The order of the low levels of Li₂H₂⁶⁺ (centred triangle, R = 1.25 bohr)

Two electrons move in the continuum around fixed nuclei: Li(1), Li(2) and H(2) form an equilateral triangle, at a distance R from H(1) at its centre, where R = 1.25. In atomic units Ĥ = h₁ + h₂ + 1/r₁₂, with h = −∇²/2 − 1/r_H(1) − 3/r_Li(1) − 3/r_Li(2) − 1/r_H(2). Energies omit the nuclear repulsion, 1/1.25 + 2·3/1.25 + 2·3/2.165 + 9/2.165 ≈ 12.528. The point group is C2v, with H(1) at (0, 0, 0.31), Li(1) at (0, 1.08, −0.31), Li(2) at (0, −1.08, −0.31) and H(2) at (0, 0, 1.56). Levels are numbered 1¹A₁, 2¹A₁, … in each sector. How much of their order can be proved?

Bounds are rounded outwards (lower ones down, upper ones up). Gaps come from the printed numbers.

The states of h below −1.55 are counted by the eigenvalues above 1 of its Birman–Schwinger kernel. Expanding that in 2024 Sturmians, with a bound on the rest, shows that eigenvalue number 28 is at most 0.989, so there are only 27: 11×a₁ + 7×b₂ + 6×b₁ + 3×a₂. Gaussian orbitals |i⟩ approximate those, and 3×a₁ + 3×b₂ + 2×b₁ + a₂ more allow for correlation. Bounds on their residuals prove h ≥ Σ eᵢ|i⟩⟨i| − 1.55(1 − P), where P projects on all 36. These are the main ones used below, with their radius about the centre of charge, their mean inverse distance from each kind of centre (which shows where they sit) and their e:

orbital | √⟨r²⟩ | ⟨1/r_H(1)⟩ | ⟨1/r_Li(1)⟩ | ⟨1/r_H(2)⟩ | e
1a₁ | 1.16 | 0.94 | 1.64 | 0.49 | −7.332
1b₂ | 1.22 | 0.82 | 1.77 | 0.47 | −7.122
2a₁ | 1.09 | 1.58 | 0.92 | 0.83 | −4.878
3a₁ | 1.44 | 0.82 | 0.76 | 0.68 | −3.900
1b₁ | 1.4 | 0.82 | 0.70 | 0.52 | −3.810
2b₂ | 1.7 | 0.76 | 0.71 | 0.62 | −3.265
4a₁ | 1.9 | 0.72 | 0.60 | 0.72 | −3.257

Without repulsion a configuration has its bare energy, the sum of its e. A state with an electron outside P is only known to lie above −7.332 − 1.55 = −8.882, a ceiling on every bound from these orbitals. Bazley's projection restores part of the repulsion: by Cauchy–Schwarz, 1/r₁₂ is at least the operator that is (Q r₁₂ Q)⁻¹ on a set Q of configurations and 0 elsewhere, so that replacement lowers every level. Here Q holds all 1296 products, and the true Ĥ in the same space gives upper bounds (31 s). Each gap is relative to the level's distance below the one-electron ion at −7.317.

level | leading configuration (uncertified) | its bare energy | lower | upper | gap
1¹A₁ | (1a₁)² 67% | −7.332 − 7.332 = −14.664 | −13.999 | −13.960 | 0.59%
1³B₂ | 1a₁ 1b₂ over 99% | −7.332 − 7.122 = −14.454 | −13.957 | −13.922 | 0.53%
1¹B₂ | 1a₁ 1b₂ 94% | −7.332 − 7.122 = −14.454 | −12.944 | −12.768 | 3.2%
2¹A₁ | (1b₂)² 63% | −7.122 − 7.122 = −14.244 | −12.895 | −12.722 | 3.2%
1³A₁ | 1a₁ 2a₁ 98% | −7.332 − 4.878 = −12.210 | −11.526 | −11.486 | 0.96%
3¹A₁ | 1a₁ 2a₁ 89% | −7.332 − 4.878 = −12.210 | −11.357 | −11.261 | 2.4%
2³B₂ | 1b₂ 2a₁ 98% | −7.122 − 4.878 = −12.000 | −11.329 | −11.288 | 1.0%
2¹B₂ | 1b₂ 2a₁ 89% | −7.122 − 4.878 = −12.000 | −11.196 | −11.105 | 2.4%
2³A₁ | 1a₁ 3a₁ 96% | −7.332 − 3.900 = −11.232 | −10.606 | −10.565 | 1.3%
1³B₁ | 1a₁ 1b₁ 96% | −7.332 − 3.810 = −11.142 | −10.534 | −10.508 | 0.81%
4¹A₁ | 1a₁ 3a₁ 91% | −7.332 − 3.900 = −11.232 | −10.522 | −10.434 | 2.8%
1¹B₁ | 1a₁ 1b₁ 94% | −7.332 − 3.810 = −11.142 | −10.482 | −10.447 | 1.1%
3³B₂ | 1b₂ 3a₁ 93% | −7.122 − 3.900 = −11.022 | −10.402 | −10.361 | 1.3%
3¹B₂ | 1b₂ 3a₁ 86% | −7.122 − 3.900 = −11.022 | −10.357 | −10.282 | 2.5%
1³A₂ | 1b₂ 1b₁ 93% | −7.122 − 3.810 = −10.932 | −10.332 | −10.307 | 0.84%
1¹A₂ | 1b₂ 1b₁ 88% | −7.122 − 3.810 = −10.932 | −10.331 | −10.303 | 0.94%
3³A₁ | 1a₁ 4a₁ 94% | −7.332 − 3.257 = −10.589 | −10.076 | −10.046 | 1.1%
5¹A₁ | 1a₁ 4a₁ 91% | −7.332 − 3.257 = −10.589 | −10.045 | −10.008 | 1.4%
4³B₂ | 1a₁ 2b₂ 88% | −7.332 − 3.265 = −10.597 | −10.010 | −9.976 | 1.3%
4¹B₂ | 1a₁ 2b₂ 71% | −7.332 − 3.265 = −10.597 | −9.975 | −9.930 | 1.7%
5³B₂ | 1b₂ 4a₁ 75% | −7.122 − 3.257 = −10.379 | −9.887 | −9.858 | 1.1%
5¹B₂ | 1b₂ 4a₁ 53% | −7.122 − 3.257 = −10.379 | −9.883 | −9.850 | 1.3%

The same calculation puts every other level at −9.844 or above, so exactly 12·1 + 10·3 = 42 states lie lower, counting each level's spin and spatial degeneracy. The proved order is 1¹A₁ < 1³B₂ < {1¹B₂, 2¹A₁} < 1³A₁ < {3¹A₁, 2³B₂} < 2¹B₂ < 2³A₁ < {1³B₁, 4¹A₁, 1¹B₁} < 3³B₂ < {3¹B₂, 1³A₂, 1¹A₂} < 3³A₁ < {5¹A₁, 4³B₂} < 4¹B₂ < {5³B₂, 5¹B₂}, with chains of overlapping enclosures in braces. Within braces, 1³B₁ lies below 1¹B₁.

Separate Temple–Lehmann bounds with correlated Gaussians narrow 1¹A₁ to [−13.9613053, −13.9612615], 1³B₂ to [−13.9226340, −13.9226225] and 1¹B₂ to [−12.7817710, −12.7817134].

Where one configuration makes up at least half of both a triplet and a singlet of the same symmetry, the best of these enclosures test Hund's rule. The means are those of the pure configuration in each spin:

configuration | levels | ⟨r₁₂⟩ | ⟨1/r₁₂⟩ | singlet − triplet | lower level
1a₁ 1b₂ | 1³B₂, 1¹B₂ | 2.11, 0.755 | 0.505, 1.82 | [1.1408515, 1.1409206] | triplet
1a₁ 2a₁ | 1³A₁, 3¹A₁ | 1.58, 1.46 | 0.722, 0.968 | [0.129, 0.265] | triplet
1b₂ 2a₁ | 2³B₂, 2¹B₂ | 1.66, 1.49 | 0.706, 0.915 | [0.092, 0.224] | triplet
1a₁ 3a₁ | 2³A₁, 4¹A₁ | 1.74, 1.65 | 0.679, 0.816 | [0.043, 0.172] | triplet
1a₁ 1b₁ | 1³B₁, 1¹B₁ | 1.78, 1.66 | 0.659, 0.761 | [0.026, 0.087] | triplet
1b₂ 3a₁ | 3³B₂, 3¹B₂ | 1.78, 1.70 | 0.681, 0.774 | [0.004, 0.120] | triplet
1b₂ 1b₁ | 1³A₂, 1¹A₂ | 1.77, 1.75 | 0.662, 0.720 | [−0.024, 0.029] | undecided
1a₁ 4a₁ | 3³A₁, 5¹A₁ | 2.10, 2.06 | 0.558, 0.627 | [0.001, 0.068] | triplet
1a₁ 2b₂ | 4³B₂, 4¹B₂ | 1.94, 1.91 | 0.630, 0.723 | [0.001, 0.080] | triplet
1b₂ 4a₁ | 5³B₂, 5¹B₂ | 2.12, 2.10 | 0.560, 0.604 | [−0.025, 0.037] | undecided